Building a superpotential for a harmonic trap with a soft Coulomb centre in two dimensions, one function at a time

In the continuum in two dimensions, H = −½∇² + V(r) (ħ = 1, unit mass), with V(r) = r²/2 − 4/√(1 + r²). Bound the lowest level E with m = 0 and with |m| = 1 by factorizing H. Errors are relative to the kinetic energy.

Bounds are rounded outwards (lower ones down, upper ones up). Errors come from the printed numbers, unless stated otherwise.

For m = 0 and any φ(r), let A = d/dr − 1/(2r) + φ. On reduced radial functions H = ½A†A + L, where L = V + ½(φ′ + φ/r − φ²), so E ≥ inf L (Barta), as A†A ≥ 0. If the solution of Au = 0 has a finite norm and energy, it gives the upper bound ⟨L⟩. Maximizing inf L is a convex problem. Of 33 candidate terms, each step adds the one that does best and can be rounded and proved in interval arithmetic, with near ties going to the shorter formula. A few of the others, picked by rank, are compared with it, using unrounded and uncertified optima. The tables give each step's bounds, L at a few radii, and the time to round and prove the lower bound. Errors are measured from the middle of the node count's interval.

1. Alone, r/√(4 + r²) leaves an error of 7.3%. Using r/(4 + r²) instead would make it 1.4 times as large, and using r e^(−0.25r²) instead would make it 1.9 times as large. With φ = 3.57r/√(4 + r²), L = 0.5r² − 4/√(1 + r²) + 3.57/√(4 + r²) − 6.37245r²/(4 + r²) − 1.785r²/(4 + r²)^(3/2) ≥ −2.22, tightest at r ≈ 0 and 1.4. Here u = √r exp(−3.57√(4 + r²)).
2. Adding r/√(0.25 + r²) removes 80% of the error. That gain would be 96% as large with r/(0.25 + r²), 68% with a constant and under 1% with 1/r. With φ = 3.3r/√(4 + r²) + 0.1r/√(0.25 + r²), L = 0.5r² + 0.1/√(0.25 + r²) − 4/√(1 + r²) + 3.3/√(4 + r²) − 0.005r²/(0.25 + r²) − 0.33r²/√(1 + 4.25r² + r⁴) − 5.445r²/(4 + r²) − 0.05r²/(0.25 + r²)^(3/2) − 1.65r²/(4 + r²)^(3/2) ≥ −2.174, tightest at r ≈ 0.42 and 1.1. Here u = √r exp(−3.3√(4 + r²) − 0.1√(0.25 + r²)).
3. Adding r removes 14% of the error. That gain would be 119% as large with r e^(−0.25r²) (a longer formula, which leaves nearly the same error), under 1% with √(2 + r) and under 1% with a constant. With φ = 3r/√(4 + r²) + 0.11r/√(0.25 + r²) + 0.133r, φ′ = 12/(4 + r²)^(3/2) + 0.22/(1 + 4r²)^(3/2) + 0.133 and L ≥ −2.1724, tightest at r ≈ 0.41 and 1.2.
4. Adding r/√(1 + r²) removes 94% of the error. That gain would be 96% as large with r e^(−r²). With φ = 0.54r/√(4 + r²) − 0.014r/√(0.25 + r²) + 0.764r + 0.83065r/√(1 + r²), φ′ = 2.16/(4 + r²)^(3/2) − 0.028/(1 + 4r²)^(3/2) + 0.764 + 0.83065/(1 + r²)^(3/2) and L ≥ −2.16335, tightest at r ≈ 0, 0.64 and 1.4.
5. Adding r/(1 + r²) removes 91% of the error. That gain would be 93% as large with r e^(−r²). With φ = −0.34r/√(4 + r²) + 0.0034r/√(0.25 + r²) + 0.854r + 1.46099r/√(1 + r²) − 0.314453r/(1 + r²), φ′ = −1.36/(4 + r²)^(3/2) + 0.0068/(1 + 4r²)^(3/2) + 0.854 + 1.46099/(1 + r²)^(3/2) + 0.314453(1 + r)(r − 1)/(1 + r²)² and L ≥ −2.162804, tightest at r ≈ 0.29, 0.85 and 1.5.

A validated node count gives −2.162747804 < E < −2.162747803, with a kinetic energy near 0.786.
step | lower | error | upper | error | L(0.05) | L(0.31) | L(0.65) | L(1.1) | L(2) | time
1 | −2.22 | 7.3% | −2.16256 | 0.024% | −2.214 | −2.179 | −2.135 | −2.183 | −2.028 | 20 ms
2 | −2.174 | 1.4% | −2.16210 | 0.082% | −2.151 | −2.171 | −2.169 | −2.173 | −1.842 | 50 ms
3 | −2.1724 | 1.2% | −2.16246 | 0.037% | −2.1482 | −2.1697 | −2.1651 | −2.1694 | −1.9422 | 70 ms
4 | −2.16335 | 0.077% | −2.1627458 | 0.00025% | −2.16328 | −2.16252 | −2.16332 | −2.16287 | −2.1451 | 0.1 s
5 | −2.162804 | 0.0071% | −2.162747747 | 7.2×10⁻⁶% | −2.162674 | −2.162802 | −2.162769 | −2.162755 | −2.16085 | 0.2 s

Refitting without one term multiplies the final unrounded error by 4.0 (r/√(4 + r²)), 2.1 (r/√(0.25 + r²)), 89 (r), 24 (r/√(1 + r²)) and 11 (r/(1 + r²)). At step 5 the dual optimum (uncertified), the lowest-energy distribution that these terms can't rule out, puts probabilities 0.38, 0.51 and 0.11 at r ≈ 0.312, 0.818 and 1.55. Its ⟨r⟩ ≈ 0.706 and ⟨V⟩ ≈ −2.95 compare with the true 0.703 and −2.95.

For |m| = 1, L = V + ½(φ′ + 3φ/r − φ²).

1. Alone, r e^(−0.2r) leaves an error of 1.3%. Using r/√(4 + r²) instead would make it 3.6 times as large, and using r/(4 + r²) instead would make it 11 times as large. With φ = 1.79r e^(−0.2r), L = 0.5r² + 3.58e^(−0.2r) − 0.179r e^(−0.2r) − 4/√(1 + r²) − 1.60205r²e^(−0.4r) ≥ −0.624, tightest at r ≈ 0.58 and 1.3.
2. Adding r/√(4 + r²) removes 33% of the error. That gain would be 52% as large with r e^(−0.25r²). With φ = 3r e^(−0.2r) − 2.19r/√(4 + r²), L = 0.5r² + 6e^(−0.2r) − 0.3r e^(−0.2r) − 4/√(1 + r²) − 4.38/√(4 + r²) − 4.5r²e^(−0.4r) + 6.57r²e^(−0.2r)/√(4 + r²) − 2.39805r²/(4 + r²) + 1.095r²/(4 + r²)^(3/2) ≥ −0.618, tightest at r ≈ 0.76 and 1.6.
3. Adding r e^(−4r²) removes 42% of the error. That gain would be 52% as large with r e^(−5r). With φ = 3.3r e^(−0.2r) − 2.7424r/√(4 + r²) − 0.08r e^(−4r²), φ′ = 0.66(5 − r)e^(−0.2r) − 10.9696/(4 + r²)^(3/2) + 0.08(8r² − 1)e^(−4r²) and L ≥ −0.6128, tightest at r ≈ 0.59 and 1.7.

A validated node count gives −0.60566 < E < −0.60565, with a kinetic energy near 1.39.
step | lower | error | upper | error | L(0.3) | L(0.68) | L(1.1) | L(1.6) | L(2) | time
1 | −0.624 | 1.3% | u ∉ L² | – | −0.593 | −0.622 | −0.619 | −0.611 | −0.508 | 20 ms
2 | −0.618 | 0.89% | u ∉ L² | – | −0.511 | −0.616 | −0.612 | −0.617 | −0.583 | 50 ms
3 | −0.6128 | 0.51% | u ∉ L² | – | −0.5820 | −0.6123 | −0.6074 | −0.6124 | −0.5914 | 90 ms

At step 3 the dual optimum (uncertified), the lowest-energy distribution that these terms can't rule out, puts probabilities 0.517 and 0.483 at r ≈ 0.598 and 1.67. Its ⟨r⟩ ≈ 1.12 and ⟨V⟩ ≈ −2.00 compare with the true 1.13 and −1.99.